Cutting a C₂₀H₁₄ dianion with four hexagons into fragments: lower bounds in the Hubbard model

The neutral parent is C₂₀H₁₄, with the SMILES C=CC1=C2C=C3C=CC(=C)C4=C3C(=CC=C4)C2=CC=C1. Its 20 carbons, numbered in that order, have one π orbital each, and the 23 bonds are 1–2–…–10, 11–12–13–14–15–16, 17–18–19–20, 3–20, 4–17, 6–12, 9–11, 11–16 and 13–17. The Hamiltonian is H = −t Σ hᵢⱼ + U Σ nᵢ↑nᵢ↓, where hᵢⱼ = Σσ (c†ᵢσ cⱼσ + h.c.) hops along a bond. Here t = 1 and U = 2, so energies are in units of t.

We bound E₀, the lowest energy of this finite lattice model with 22 π electrons, using interacting pieces of at most six atoms.

Bounds are rounded outwards (lower ones down, upper ones up, after a tiny safety margin that can shift even round values), unless marked “about”. Gaps and percentages come from the printed numbers.

From above, the best determinant found, which breaks spin symmetry with |n↑ − n↓| up to 0.51, gives −14.529 and a matrix-product state of bond dimension 300 gives E₀ ≤ −15.711, with a hopping energy of −25.4. For a lower bound, put xᵢ = nᵢ − 1 and qᵢ = xᵢ²/2. Since Σxᵢ = 2, the on-site terms equal 2Σqᵢ + 2, and any multiple μ(Σxᵢ − 2) can be subtracted. If H is cut into pieces, E₀ is at least the sum of their lowest eigenvalues, each taken over all electron numbers N and spins S (Anderson's bound).

Start with the bonds. Each term is shared equally among those of the 23 pieces that contain it. Here μ = 2.4, which leaves a constant of 6.8. Like pieces share a row.

piece | how many | N, S | energy ≥
−h₁₂ + 2q₁ + q₂ − 2.4x₁ − 1.2x₂ | 1 | 3, 1/2 | −2.110
−h₂₃ + q₂ + (2/3)q₃ − 1.2x₂ − 0.8x₃ | 9 | 2, 0 | −1.653
−h₃₄ + (2/3)(q₃ + q₄) − 0.8(x₃ + x₄) | 7 | 2, 0 | −1.695
−h₇₈ + q₇ + q₈ − 1.2(x₇ + x₈) | 5 | 3, 1/2 | −1.701
−h₉,₁₀ + (2/3)q₉ + 2q₁₀ − 0.8x₉ − 2.4x₁₀ | 1 | 3, 1/2 | −2.037

So E₀ ≥ 6.8 − 2.110 − 9×1.653 − 7×1.695 − 5×1.701 − 2.037 = −32.594. The pieces' ground states disagree: ⟨q₉⟩ is 0.144 in {9, 10} but 0.209 in {9, 11} (the trial state has 0.204). Moving a little of a term to the piece where it contributes the higher energy raises the sum.

The next table tunes the shares, then adds a free-electron piece that spans the whole graph (its minimum is −Σ|one-electron levels|), and then lets overlapping pieces trade terms Sᵢ·Sⱼ, xᵢxⱼ and longer hops that cancel in the sum. Each entry has its own tuned μ. A piece that lies inside a larger one is dropped. A linking piece is a bond that those rings miss, with its neighbours if that makes at most six.

pieces | how many | atoms in each | equal | tuned | free piece | trades | gap/hopping energy | seconds
bonds | 23 | 2 | −31.94 | −31.60 | −20.67 | −20.67 | 20% | 2.0
stars (an atom and its neighbours) | 18 | 3–4 | −19.84 | −18.60 | −18.24 | −17.73 | 7.9% | 4.1
connected triples | 34 | 3 | −22.69 | −21.75 | −19.04 | −18.56 | 11% | 6.6
hexagons with linking pieces | 6 | 4–6 | −19.17 | −18.53 | −17.66 | −17.30 | 6.3% | 13
connected sets of four | 59 | 4 | −22.71 | −18.25 | −17.97 | −17.35 | 6.5% | 110
bonds with all their neighbours | 21 | 4–6 | −20.07 | −17.94 | −17.69 | −16.79 | 4.2% | 64

For the bonds with all their neighbours, the three steps remove 49%, 6% and 21% of the equal shares' gap. Without the free piece, the tuned bonds do worse than simply dropping U, which gives about −26.68.

Here is a whole certificate on the hexagons with linking pieces, with the shares from the column “free piece” rounded. Here μ = 0.8, which leaves a constant of 3.6. A piece's slack is its mean in the trial state less its bound.

piece | copies | N, S | energy ≥ | slack
−0.9h₁₂ − 0.85h₂₃ − 0.35h₃₄ − 0.4h₃,₂₀ + 2(q₁ + q₂) + 1.4q₃ + 0.35(q₄ + q₂₀) − 0.8x₁ − 0.75x₂ − 0.35x₃ − 0.05(x₄ + x₂₀) | 1 | 5, 1/2 | −2.202 | 0.183
−0.3h₃₄ − 0.45h₃,₂₀ − 0.25h₄,₁₇ − 0.5h₁₇,₁₈ − 0.8h₁₈,₁₉ − 0.9h₁₉,₂₀ + 0.6q₃ + 0.65q₄ + 1.4q₁₇ + 2(q₁₈ + q₁₉) + 1.65q₂₀ − 0.35x₃ − 0.25x₄ − 0.4x₁₇ − 0.7(x₁₈ + x₁₉) − 0.65x₂₀ | 1 | 6, 0 | −2.630 | 0.281
−0.5h₄₅ − 0.2(h₄,₁₇ + h₆,₁₂) − 0.45h₅₆ − 0.1h₁₂,₁₃ − 0.15h₁₃,₁₇ + q₄ + 2q₅ + 0.9q₆ + 0.45(q₁₂ + q₁₃) + 0.6q₁₇ − 0.3(x₄ + x₆) − 0.65x₅ − 0.15x₁₂ − 0.2(x₁₃ + x₁₇) | 1 | 7, 1/2 | −1.158 | 0.357
−0.55h₆₇ − 0.2h₆,₁₂ − 0.75h₇₈ − 0.3h₈₉ − 0.15(h₉,₁₁ + h₁₁,₁₂) + 1.1q₆ + 2q₇ + 1.8q₈ + 0.3q₉ + 0.35q₁₁ + 0.55q₁₂ − 0.3x₆ − 0.7(x₇ + x₈) − 0.2x₉ − 0.15(x₁₁ + x₁₂) | 1 | 7, 1/2 | −1.675 | 0.272
−0.5h₈₉ − 0.75h₉,₁₀ − 0.45h₉,₁₁ + 0.2q₈ + 1.7q₉ + 2q₁₀ + 0.15q₁₁ − 0.45x₉ − 0.75x₁₀ + 0.05x₁₁ | 1 | 4, 0 | −1.404 | 0.108
−0.35h₁₁,₁₂ − 0.65h₁₁,₁₆ − 0.3h₁₂,₁₃ − 0.5h₁₃,₁₄ − 0.85h₁₄,₁₅ − 0.9h₁₅,₁₆ + 1.5q₁₁ + q₁₂ + 1.55q₁₃ + 2(q₁₄ + q₁₅ + q₁₆) − 0.55x₁₁ − 0.35x₁₂ − 0.4x₁₃ − 0.7(x₁₄ + x₁₅ + x₁₆) | 1 | 6, 0 | −2.750 | 0.307
−0.1(h₁₂ + h₁₅,₁₆ + h₁₉,₂₀) − 0.15(h₂₃ + h₃,₂₀ + h₁₄,₁₅) − 0.35(h₃₄ + h₁₁,₁₆) − 0.5(h₄₅ + h₁₁,₁₂ + h₁₃,₁₄ + h₁₇,₁₈) − 0.55(h₄,₁₇ + h₅₆) − 0.45h₆₇ − 0.6(h₆,₁₂ + h₁₂,₁₃) − 0.25(h₇₈ + h₉,₁₀) − 0.2(h₈₉ + h₁₈,₁₉) − 0.4h₉,₁₁ − 0.85h₁₃,₁₇ − 0.05(x₂ + x₁₀) − 0.1(x₃ + x₇ + x₈ + x₁₄ + x₁₅ + x₁₆ + x₁₈ + x₁₉ + x₂₀) − 0.2(x₄ + x₆ + x₁₃ + x₁₇) − 0.15(x₅ + x₉ + x₁₁ + x₁₂) | 1 | free | −9.510 | 0.510

So E₀ ≥ 3.6 − 2.202 − 2.630 − 1.158 − 1.675 − 1.404 − 2.750 − 9.510 = −17.729. The slacks add up to 2.018, which is this certificate's gap, and 25% of that lies in the free piece. The best entry in the table of all the cuts gives −16.79 ≤ E₀ ≤ −15.711.